Weighted clusters for the spin-1/2 J–Q model on the star lattice with the short diagonals of its dodecagons, J = (1, 1, 1), Q = 0.5

Spins 1/2 sit on the infinite star lattice with the short diagonals of its dodecagons. Its 2D cell has six sites (A1 to A6), and A6(0,−1) is A6 shifted by (0,−1) cells. Each cell's 21 bonds form three symmetry classes:
class 1, J₁ = 1: A1–A2, A1–A4, A2–A4, A3–A5, A3–A6, A5–A6 (making triangles)
class 2, J₂ = 1: A1–A6(0,−1), A2–A5(−1,0), A3–A4 (making dimers)
class 3, J₃ = 1: A1–A3, A1–A3(0,−1), A1–A5(−1,0), A1–A5(0,−1), A2–A3, A2–A3(−1,0), A2–A6(−1,0), A2–A6(0,−1), A4–A5, A4–A5(−1,0), A4–A6, A4–A6(0,−1) (short diagonals, making a connected net)
H = Σ J Sᵢ·Sⱼ − Q Σ R counts each bond once, with Q = 0.5 and ħ = 1. Each cell has a term R on the rings A1–A2–A6(−1,0)–A5(−1,0), A1–A2–A6(0,−1)–A5(0,−1), A1–A3(0,−1)–A6(0,−1)–A4, A1–A3–A6–A4, A2–A3(−1,0)–A5(−1,0)–A4 and A2–A3–A5–A4. On a ring 1–2–3–4, R = Π₁₂Π₃₄ + Π₁₄Π₂₃, with the singlet projector Πᵢⱼ = 1/4 − Sᵢ·Sⱼ. Bound the ground-state energy per site, e.

Bounds are rounded outwards (lower ones down, upper ones up). Gaps and percentages come from the printed numbers.

Let c₁, c₂, c₃ be the means of ⟨S·S⟩ over each class and r that of ⟨R⟩ over the rings. Then e = c₁ + 0.5 c₂ + 2c₃ − 0.5 r. One bond has S·S = −3/4, 1/4 at total spin 0, 1, with levels −0.75, 0.25. R lies between 0 and 3/2. Term by term, e ≥ −(9/2) × 0.75 = −3.3750.

Any state bounds e from above. These repeat a unit along the given cell vectors, perhaps with commuting or disjoint gates on top, so that interval arithmetic can evaluate them on the infinite lattice.
optimized unit | repeated by | e ≤
24 unentangled spins | (2,−4) (1,0) | −0.5078
one 16-site and one 8-site cluster | (2,−4) (1,0) | −0.6635
one 16-site and one 8-site cluster joined by four 4-site gates | (2,−4) (1,0) | −0.7275

For Anderson's cluster bound, spread one cell's total couplings, 6 for c₁, 3 for c₂, 12 for c₃ and −3 for r, over the matching terms in a cluster, to make an operator W. Averaged over its symmetry copies, ⟨W⟩ = 6e in the ground state, so e ≥ λ/6 for its lowest eigenvalue λ. The weights can be tuned, and other terms added with weights that cancel over equivalent places, since neither changes that average. These are six of 42 clusters tried with tuned weights, each the best trade-off of bound and simplicity in its size range, except II, picked as a weaker contrast:
I, a triangle with three of its nine neighbours: A1, A3, A4, A2, A6(0,−1), A5
II, a class-2 bond with four of its eight neighbours: A1, A6(0,−1), A2, A4, A3(0,−1), A5(0,−1)
III, A1 with its seven neighbours: A1, A6(0,−1), A2, A4, A3, A5(−1,0), A3(0,−1), A5(0,−1)
IV, a triangle with eight of its nine neighbours: A1, A3, A4, A2, A6(0,−1), A5, A6, A5(−1,0), A1(0,1), A5(0,−1), A3(0,−1)
V, a class-1 triangle with its nine neighbours: A1, A2, A4, A3, A5(−1,0), A6(0,−1), A5, A6, A3(−1,0), A3(0,−1), A5(0,−1), A6(−1,0)
VI, a class-2 bond with its eight neighbours and four further sites: A1, A6(0,−1), A2, A4, A3(0,−1), A5(0,−1), A3, A4(0,−1), A5(−1,0), A2(1,−1), A5, A2(0,−1), A3(−1,0), A4(1,−1)

The table has certified lower bounds on e, with the number of free weights in brackets. The gap is from a row's best bound to the best trial state's energy, relative to 0.6650, that state's depth below the infinite-temperature energy −0.0625.
cluster | sites | bonds by class | equal weights | tuned weights | added pair terms | added four-site terms | gap | seconds
I | 6 | 4+2+5 | −1.5906 | −1.0922 (8) | none free | −1.0922 (15) | 55% | 0.1
II | 6 | 6+1+4 | −1.3534 | −1.1810 (1) | none free | none free | 68% | 0.1
III | 8 | 6+3+8 | −1.1904 | −0.9663 (7) | −0.9644 (8) | −0.9279 (31) | 30% | 0.3
IV | 11 | 9+4+12 | −1.0589 | −0.9012 (25) | −0.8969 (43) | not run | 25% | 1
V | 12 | 12+3+12 | −0.9999 | −0.8782 (3) | none free | −0.8753 (11) | 22% | 0.7
VI | 14 | 10+5+16 | −1.1774 | −0.9081 (7) | −0.8910 (13) | not run | 25% | 2
On V, tuned weights close 45% of the gap from −0.9999, added pair terms none and added four-site terms 1.1%. The 12 sites of V beat the 14 of VI by 0.0157.

Number the sites of V from 1 to 12. Each row's terms share its weight evenly.
for | terms | equal weight | mean in a ground state of that W | tuned weight
c₁ | 1–2, 1–3, 2–3 | 1.5 | −0.129 | 4.55
c₁ | 4–7, 4–8, 5–9, 5–12, 6–10, 6–11 | 3 | −0.436 | 0.28
c₁ | 7–8, 9–12, 10–11 | 1.5 | 0.225 | 1.17
c₂ | 1–6, 2–5, 3–4 | 3 | 0.207 | 3
c₃ | 1–4, 1–5, 2–4, 2–6, 3–5, 3–6 | 6 | −0.184 | 6.96
c₃ | 1–10, 1–11, 2–9, 2–12, 3–7, 3–8 | 6 | −0.402 | 5.04
r | 1–2–6–11, 1–2–12–5, 1–4–8–3, 1–10–6–3, 2–4–7–3, 2–9–5–3 | −3 | 0.647 | −3
Equal weights let c₁ be −0.436 on 4–7 but 0.225 on the equivalent 7–8. Tuning gives these two terms the weights 0.047 and 0.39, and both means become −0.078 in a mixture of the tuned W's lowest states. For total Sᶻ = 0, 1, 2, 3, 4, W's lowest levels are −5.2690, −5.2690, −5.2625, −5.2625, −3.1011, and no other sector goes below the least of them. With these rounded weights, interval Cholesky factorization proves W ≥ −5.2690, so e ≥ −0.8782.

The best lower bound is the table's entry for V with added four-site terms, whose certificate isn't printed. So −0.8753 ≤ e ≤ −0.7275, which is 0.2197 to 0.3675 below the unentangled state's −0.5078. Diagonalizing 18 sites with periods (1,1) (1,−2) gives an uncertified −0.7993.
uncertified mean | optimum of cluster V | best trial state | difference × coefficient in e
c₁ | −0.0639 | −0.2035 | −0.1396
c₂ | −0.0983 | −0.0755 | 0.0114
c₃ | −0.2539 | −0.1161 | 0.2756
r | 0.5088 | 0.5082 | 0.0003
The last column adds up to 0.1477, which differs from cluster V's gap of 0.1478 owing to rounding.

Retuning cluster V, without added terms, at other values of Q gives these bounds, beside its uncertified means:
Q | e ≥ | c₁ | c₂ | c₃ | r
−0.1 | −0.6223 | 0.10 | −0.24 | −0.32 | 0.35
0.1 | −0.6977 | 0.08 | −0.21 | −0.32 | 0.40
0.3 | −0.7819 | 0.02 | −0.15 | −0.30 | 0.45
0.7 | −0.9880 | −0.15 | −0.06 | −0.20 | 0.57
0.9 | −1.1042 | −0.17 | −0.05 | −0.19 | 0.59
1.3 | −1.3432 | −0.20 | −0.03 | −0.17 | 0.60
Used as a trial state at another Q, the original ground state has energy e + (−r)(Q − 0.5), which can't be below that row's bound. Since e ≤ −0.7275, Q = 1.3 gives r ≤ (−1.3432 + 0.7275)/(−0.8) ≤ 0.770 and Q = −0.1 gives r ≥ (−0.6223 + 0.7275)/0.6 ≥ 0.175.